Sums of squares for the gap of a qutrit chain with a matrix-product ground state

On an infinite chain with the states |0⟩, |1⟩, |2⟩, Ω has amplitudes ⋯A(s₁)A(s₂)⋯, where
A(0) = [[0,0,0], [0,0,1], [0,0,1]]
A(1) = [[0,1,0], [0,0,0], [0,0,0]]
A(2) = [[0,1,0], [0,1,0], [1,0,0]]
In H = Σhᵢ, each h = 2P₁ + P₂ + P₃ acts on 3 adjacent sites. The P's project on the spans of these orthogonal vectors (squared norms in brackets):
P₁: φ₁ = |001⟩ (1); φ₂ = |010⟩ (1); φ₃ = |011⟩ (1); φ₄ = |012⟩ (1); φ₅ = |020⟩ (1); φ₆ = |101⟩ (1); φ₇ = |110⟩ (1); φ₈ = |111⟩ (1); φ₉ = |112⟩ (1); φ₁₀ = |121⟩ (1); φ₁₁ = |201⟩ (1); φ₁₂ = |211⟩ (1); φ₁₃ = |221⟩ (1)
P₂: φ₁₄ = |100⟩ − |120⟩ (2); φ₁₅ = |200⟩ + |210⟩ − |220⟩ (3); φ₁₆ = 6|000⟩ + 3|100⟩ + 3|120⟩ − 2|200⟩ − 2|210⟩ − 4|220⟩ (78)
P₃: φ₁₇ = |021⟩ − |022⟩ (2); φ₁₈ = |021⟩ + |022⟩ + 2|122⟩ − 2|222⟩ (10)
Bound the bulk gap Δ.

All bounds are rounded outwards (lower ones down, upper ones up). The percentage width comes from the printed bounds.

The entries of A(s₁)A(s₂)A(s₃) give the 3-site states that occur in Ω:
(1,1): |102⟩ + |202⟩
(1,2): |122⟩ + |222⟩
(1,3): |100⟩ + |120⟩ + |200⟩ + |220⟩
(2,1): |002⟩ + |202⟩
(2,2): |021⟩ + |022⟩ + |222⟩
(2,3): |000⟩ + |200⟩ + |220⟩
(3,1): |002⟩
(3,2): |021⟩ + |022⟩ + |212⟩ + |222⟩
(3,3): |000⟩ + |210⟩ + |220⟩
They span 9 of 27 dimensions. Products of length 3 span all 3×3 matrices and 4 sites have exactly 9 zero-energy states. So on any longer stretch those differ only by their end indices, and Ω is the infinite chain's only one.

The transfer map E(X) = ΣA(s)XA(s)ᵀ is [[0,0,0,0,2,0,0,0,0], [0,0,0,0,1,0,0,0,0], [0,0,0,1,0,0,0,0,0], [0,0,0,0,1,0,0,0,0], [0,0,0,0,1,0,0,0,1], [0,0,0,1,0,0,0,0,1], [0,1,0,0,0,0,0,0,0], [0,1,0,0,0,0,0,0,1], [1,0,0,0,0,0,0,0,1]] on X₁₁,X₁₂,X₁₃,X₂₁,X₂₂,X₂₃,X₃₁,X₃₂,X₃₃. From x⁶(x − 2)(x² + 1) = 0 its top eigenvalue is λ = 2, with left eigenvector L = diag(1, 2, 2) and right R = [[4,2,1], [2,4,3], [1,3,4]]. The next in modulus is 1.00e^(±0.50πi), so the correlation length is 1.44.

Upper bound. Superpose, with phases zˣ = e^(ikx), the states in which site x has B in place of A, where B(0) = e₃₃, B(1) = −e₁₂, B(2) = 4e₃₁ in matrix units eᵢⱼ. A term of H feels only the copies with B under it, and each φ with N ≠ 0 contributes:
φ | N = ⟨φ|BAA + zABA + z²AAB⟩ | weight × tr(N†LNR)/‖φ‖²
φ₁₄ | z²e₁₃ | 2
φ₁₅ | z²e₁₃ + z²e₂₃ − ze₃₃ | 20/3
φ₁₆ | (−6+z²)e₁₃ + (6z+4z²)e₂₃ + (−18+8z+6z²)e₃₃ | 1978/39 − (192/13) cos k − (296/13) cos 2k
φ₁₇ | −z²e₂₂ − z²e₃₂ | 8
φ₁₈ | −2e₁₂ + (8z−z²)e₂₂ + (−6+8z−z²)e₃₂ | 672/5 − (512/5) cos k + (48/5) cos 2k
The sum 13116/65 − (7616/65) cos k − (856/65) cos 2k, over λ³tr(LR) = 160, is the energy per site: 3493/2600 at k = π/2. Less their component 9/10 along Ω, copies 0,1,2,3 sites apart overlap by 269/100, −71/100, −147/200, 71/400, and the Fourier sum of all overlaps is the squared norm per site, 93/20. So Δ ≤ 0.289. The single mode Σₓe^(ikx)(Oₓ − ⟨O⟩)Ω with O = |0⟩⟨0| and k = π/2 gives 0.394. Optimizing B on 1, 2, 3, 4 sites (18, 54, 162, 486 parameters, 3 s) gives Δ ≤ 0.255, 0.245, 0.237, 0.236 at k = π/2.

Lower bounds. Let εₘ be the least nonzero level of m consecutive terms with open ends. Terms more than 2 apart commute, so their products are ≥ 0, and ‖h‖ ≤ 2. Squaring the block and adding its translates, as Knabe did, then gives Δ ≥ (mεₘ − 2² × 2)/(m − 2), which no length below makes positive. More flexibly, a semidefinite program makes Σᵢⱼhᵢhⱼ/(m − |i − j|) − γΣhᵢ/m + Y⊗1 − 1⊗Y ≥ 0 on the block, where Y acts on the excited states of m − 1 terms, within each class of strings that they connect. Over all translates Y cancels and only distant products are missing, so H² ≥ γH and Δ ≥ γ.
m | largest matrix | εₘ ≥ | unknowns in Y | γ | seconds
3 | 55 | 0.2099 | 246 | 0.0158 | 0.4
4 | 165 | 0.2169 | 2598 | 0.156 | 9
5 | 495 | 0.2240 | – | not run | 0.3

What mattered at m = 3. Each version of that inequality is limited by a worst block state (uncertified), whose products at distance 0, 1, … add up to about the best γ, in units of its energy. With Y = 0 it has 25, 15, 60% of its energy on successive terms, whereas Y forces equal shares.
version | % of its energy in the leading parts of h | products by distance | γ
Y = 0 | P₃: 78, P₁: 21, P₂: 1 | 1.215, −0.417, −1.903 | none
full | P₃: 68, P₂: 23, P₁: 9 | 1.0924, −0.3665, −0.7100 | 0.0158
The best trial state puts 10, 31, 59% of its energy in P₁, P₂, P₃.

So 0.156 ≤ Δ ≤ 0.236, a width of 34% of the upper bound. A ring of 9 sites has gap 0.253 (uncertified), but these bounds are for the infinite chain.